He⁺ in a harmonic wire, m = 1: a two-sided bound from Temple's inequality, and the terms that raise the lower bound

An electron moves at distance r from a charge 2 fixed at the origin, and at distance ρ from the z axis. A harmonic trap centred on the origin has frequency 0 along z and 8 across. E is the lowest level with angular momentum 1 about the z axis. In atomic units
  H = −∇²/2 + V, with V = 32ρ² − 2/r.
The task is to bound E from both sides, without a basis set. Proved bounds are rounded outwards at each step, starting from unrounded values. The window and the final percentages come from the printed energies, and a number after “at most” is rounded up.

The configurations are 0 ≤ ρ ≤ r. The lowest state is unique and has no nodes beyond those that its symmetry forces, so it is χ times a function of r and ρ, where χ = x + iy. As ∇²χ = 0, ∇²(χf) = χΔf, where Δf = ∇²f + 2∇χ·∇f/χ. Then
  |∇r|² = 1, |∇ρ|² = 1, ∇r·∇ρ = ρ/r, Δr = 4/r, Δρ = 3/ρ.

Let E₁ be the next level among states of this form, or the start of their continuum if there is none. On these states (H − E)(H − E₁) ≥ 0, as no level lies between. For a trial state with mean ⟨H⟩ < E₁ and variance σ² = ⟨H²⟩ − ⟨H⟩², that gives
  ⟨H⟩ − σ²/(E₁ − ⟨H⟩) ≤ E ≤ ⟨H⟩ (Temple's inequality).
E₁ may be replaced by a proved lower bound that is still above ⟨H⟩, but not by a variational estimate, which is too high. So first bound E₁ from below.

Share the kinetic energy between K = −κ∇²/2 − 2/r and L = −η²∇²/2 + 32ρ², with κ + η² = 1.
Take K first. This is hydrogen-like, with levels −2/(κn²), and among all states with this symmetry there is one with n = 2 below those with n = 3. So its two lowest levels are at least K₀ = −1/(2κ) and K₁ = −2/(9κ).
Now take L. This is an oscillator with frequencies 8η across the axis and 0 along it. Motion along the axis is free, so the spectrum is continuous from its lowest point. So its two lowest levels are at least L₀ = 16η and L₁ = 16η.
By Weyl's inequality, E₁ is at least K₁ + L₀ and at least K₀ + L₁. Scan η from 0 to 0.95 in steps of 0.05. Some of the results, including the best, are:
  η | K₁ + L₀ | K₀ + L₁
  0 | −0.23 | −0.50
  0.3 | 4.55 | 4.25
  0.6 | 9.25 | 8.81
  0.9 | 13.23 | 11.76
The best is η = 0.9, which proves E₁ ≥ 13.23.

So use E₁ ≥ 13.23. Now take ψ = χP exp(−S). For any function g,
  H(χg exp(−S)) = χ(Wg + ∇S·∇g − Δg/2) exp(−S), with W = V + ΔS/2 − |∇S|²/2.
The variance is the mean square of Hψ/ψ − ⟨H⟩, the deviation of the local energy. Each round shows how much of it lies in a few regions, but chooses its term by scanning a fixed list of 20 terms for P and 3 for S, with S limited to three terms in all. A constant in a denominator is tried at two values, and the better is used. Terms are ranked by the lower bound that they give, or by ⟨H⟩ if they give none. The best term, one of the next four, the one with the lowest ⟨H⟩ and a few drawn at random are shortlisted and optimized more thoroughly, and the best of them is kept. A large variational calculation, which is no part of the proof, is done first to set the regions and the constants, to measure gains and to judge when to stop.
The tables below are only computed. Those of the shortlists use unrounded values, and leave out near-ties with the best. For each state that is kept, P is optimized again after S is rounded, and ⟨H⟩ and σ² are enclosed by quadrature with rigorous error bounds.

Start with S = 4.7r and P = 1. The local energy is
  W = 7.4/r − 11.045 + 32ρ²,
so its mean and variance follow from those of its terms, which are shown rounded:
  term | mean | covariances with the terms so far
  1/r | 2.3500 | 1.841
  ρ² | 0.27162 | −0.2128, 0.07378
Then ⟨H⟩ ≈ 15.037 and σ² ≤ 75.6. As ⟨H⟩ is above 13.23, this gives no lower bound yet.

Round 1. Of four regions, which may overlap, those with the most variance are:
  region | probability | share of σ² | mean deviation there
  r < 0.3 | 16% | 54% | 10
  ρ < 0.25 | 15% | 55% | 9
  ρ > 0.6 | 25% | 28% | 3.5
With S = αr, some shortlisted terms for P have these values of ∇S·∇g − Δg/2:
  g = ρ²/r: −4/r + 3ρ²/r³ + αρ²/r²
  g = ρ²/(1 + r²): −4/(1 + r²) + 2αρ²/(r(1 + r²)) + 9ρ²/(1 + r²)² − 2αrρ²/(1 + r²)² − 4r²ρ²/(1 + r²)³
  g = r² − ρ²: −1 + 2αr − 2αρ²/r
  g = rρ⁴: −12rρ² − 6ρ⁴/r + 5αρ⁴
With all the parameters optimized again for each shortlisted term:
  term | its coefficient | ⟨H⟩ | σ² | lower bound
  ρ²/r in P | −0.72 | 13.991 | 55.1 | none
  ρ²/(1 + r²) in P | −1.6 | 13.775 | 36.5 | none
  ρ² in S | 3.4 | 12.951 | 0.634 | 10.68
  r² − ρ² in P | 5.3 | 14.413 | 74.0 | none
  rρ⁴ in P | −0.093 | 14.776 | 73.1 | none
Keep ρ² in S. Rounded, S = 1.27r + 3.4ρ² and P = 1.
Then ⟨H⟩ ≈ 12.9502 and σ² ≤ 0.640. Temple's correction is at most 0.640/0.279 ≤ 2.30, which proves 10.65 ≤ E ≤ 12.951.

Round 2. Of four regions, which may overlap, those with the most variance are:
  region | probability | share of σ² | mean deviation there
  r > 1 | 18% | 37% | 0.9
  ρ < 0.25 | 11% | 21% | 0.8
  ρ > 0.6 | 19% | 37% | 0.1
With S = αr + βρ², some shortlisted terms for P have these values of ∇S·∇g − Δg/2:
  g = ρ²/(0.3 + r): −4/(0.3 + r) + 2αρ²/(r(0.3 + r)) + 4βρ²/(0.3 + r) + 4ρ²/(r(0.3 + r)²) − αρ²/(0.3 + r)² − 2βρ⁴/(r(0.3 + r)²) − ρ²/(0.3 + r)³
  g = ρ⁶/r⁴: −24ρ⁴/r⁴ + 22ρ⁶/r⁶ + 2αρ⁶/r⁵ + 12βρ⁶/r⁴ − 8βρ⁸/r⁶
  g = ρ²/r: −4/r + 3ρ²/r³ + αρ²/r² + 4βρ²/r − 2βρ⁴/r³
With all the parameters optimized again for each shortlisted term:
  term | its coefficient | ⟨H⟩ | σ² | lower bound
  ρ²/(0.3 + r) in P | 0.78 | 12.8869 | 0.216 | 12.256
  ρ⁶/r⁴ in P | 0.24 | 12.9359 | 0.546 | 11.08
  ρ²/r in P | 0.36 | 12.9015 | 0.302 | 11.982
  r² − ρ² in S | 0.68 | 12.8576 | 0.0794 | 12.644
Keep r² − ρ² in S. Rounded, S = 0.88r + 3.65ρ² + 0.7(r² − ρ²) and P = 1.
Then ⟨H⟩ ≈ 12.8585 and σ² ≤ 0.0800. Temple's correction is at most 0.0800/0.371 ≤ 0.216, which proves 12.642 ≤ E ≤ 12.859.

Round 3. Of four regions, which may overlap, those with the most variance are:
  region | probability | share of σ² | mean deviation there
  r > 1 | 7% | 44% | −0.28
  ρ < 0.25 | 11% | 26% | 0.20
  ρ > 0.6 | 18% | 17% | 0.03
With S = αr + βρ² + γ(r² − ρ²), some shortlisted terms for P have these values of ∇S·∇g − Δg/2:
  g = r: −2/r + α + 2βρ²/r + 2γr − 2γρ²/r
  g = 1/(0.3 + r): 2/(r(0.3 + r)²) − α/(0.3 + r)² − 2βρ²/(r(0.3 + r)²) − 2γr/(0.3 + r)² + 2γρ²/(r(0.3 + r)²) − 1/(0.3 + r)³
  g = 1/(1 + r²): 5/(1 + r²)² − 2αr/(1 + r²)² − 4βρ²/(1 + r²)² − 4γr²/(1 + r²)² + 4γρ²/(1 + r²)² − 4r²/(1 + r²)³
  g = rρ²: −4r − 4ρ²/r + 3αρ² + 4βrρ² + 2βρ⁴/r + 2γrρ² − 2γρ⁴/r
  g = ρ⁶/r⁵: −24ρ⁴/r⁵ + 25ρ⁶/r⁷ + αρ⁶/r⁶ + 12βρ⁶/r⁵ − 10βρ⁸/r⁷ − 10γρ⁶/r⁵ + 10γρ⁸/r⁷
With all the parameters optimized again for each shortlisted term:
  term | its coefficient | ⟨H⟩ | σ² | lower bound
  r in P | no gain (meaning under about 1% of what is left to gain)
  1/(0.3 + r) in P | 0.021 | 12.8583 | 0.0773 | 12.650
  1/(1 + r²) in P | −0.11 | 12.8584 | 0.0778 | 12.649
  rρ² in P | −0.18 | 12.8539 | 0.0394 | 12.749
  ρ²/(0.3 + r) in P | 0.39 | 12.8515 | 0.0205 | 12.797
  ρ⁶/r⁵ in P | 0.039 | 12.8551 | 0.0629 | 12.687
Keep ρ²/(0.3 + r) in P. Rounded, S = 1.06r + 3.78ρ² + 0.5(r² − ρ²) and P = 1 + 0.38ρ²/(0.3 + r).
Then ⟨H⟩ ≈ 12.85178 and σ² ≤ 0.0208. Temple's correction is at most 0.0208/0.378 ≤ 0.0551, which proves 12.7966 ≤ E ≤ 12.8518.

Round 4. Of four regions, which may overlap, those with the most variance are:
  region | probability | share of σ² | mean deviation there
  r > 1 | 7% | 57% | −0.11
  ρ < 0.25 | 11% | 13% | −0.06
  ρ > 0.6 | 18% | 29% | −0.03
With S = αr + βρ² + γ(r² − ρ²), some shortlisted terms for P have these values of ∇S·∇g − Δg/2:
  g = ρ²/r: −4/r + 3ρ²/r³ + αρ²/r² + 4βρ²/r − 2βρ⁴/r³ − 2γρ²/r + 2γρ⁴/r³
  g = r²ρ²: −4r² − 9ρ² + 4αrρ² + 4βr²ρ² + 4βρ⁴ + 4γr²ρ² − 4γρ⁴
  g = ρ⁶/r⁴: −24ρ⁴/r⁴ + 22ρ⁶/r⁶ + 2αρ⁶/r⁵ + 12βρ⁶/r⁴ − 8βρ⁸/r⁶ − 8γρ⁶/r⁴ + 8γρ⁸/r⁶
With all the parameters optimized again for each shortlisted term:
  term | its coefficient | ⟨H⟩ | σ² | lower bound
  ρ²/r in P | −0.042 | 12.85145 | 0.0199 | 12.7990
  r²ρ² in P | −0.052 | 12.85116 | 0.0163 | 12.8081
  ρ⁴/(0.3 + r)² in P | 0.41 | 12.84979 | 0.00721 | 12.8308
  ρ⁶/r⁴ in P | 0.080 | 12.85022 | 0.0112 | 12.8207
Keep ρ⁴/(0.3 + r)² in P. Rounded, S = 1.1r + 3.96ρ² + 0.42(r² − ρ²) and P = 1 + 0.5ρ²/(0.3 + r) + 0.4ρ⁴/(0.3 + r)².
Then ⟨H⟩ ≈ 12.84981 and σ² ≤ 0.00736. Temple's correction is at most 0.00736/0.380 ≤ 0.0194, which proves 12.8304 ≤ E ≤ 12.8499.

Round 5. Of four regions, which may overlap, those with the most variance are:
  region | probability | share of σ² | mean deviation there
  r > 1 | 8% | 52% | −0.04
  ρ < 0.25 | 11% | 29% | −0.01
  ρ > 0.6 | 18% | 22% | 0.018
With S = αr + βρ² + γ(r² − ρ²), some shortlisted terms for P have these values of ∇S·∇g − Δg/2:
  g = r³: −9r + 3αr² + 6βrρ² + 6γr³ − 6γrρ²
With all the parameters optimized again for each shortlisted term:
  term | its coefficient | ⟨H⟩ | σ² | lower bound
  ρ²/r in P | −0.026 | 12.84980 | 0.00698 | 12.8315
  1/(0.3 + r) in P | −0.011 | 12.84951 | 0.00631 | 12.8329
  ρ⁴/(1 + r)² in P | no gain
  r³ in P | 0.11 | 12.84920 | 0.00382 | 12.8392
  ρ²/(1 + r²) in P | 0.059 | 12.84982 | 0.00713 | 12.8311
Keep r³ in P. Rounded, S = 1.05r + 4.06ρ² + 0.57(r² − ρ²) and P = 1 + 0.47ρ²/(0.3 + r) + 0.4ρ⁴/(0.3 + r)² + 0.11r³.
Then ⟨H⟩ ≈ 12.84918 and σ² ≤ 0.00387. Temple's correction is at most 0.00387/0.380 ≤ 0.0102, which proves 12.8389 ≤ E ≤ 12.8492.
Only five rounds were planned, so stop here.

The window is 0.010 wide, at most 0.33% of the binding energy below the continuum for this symmetry at 16. The large variational calculation gives E ≈ 12.8487 and E₁ ≤ 15.39 (computed). So 95% of the window lies below E, and a better bound on E₁ could cut Temple's correction by at most 86%.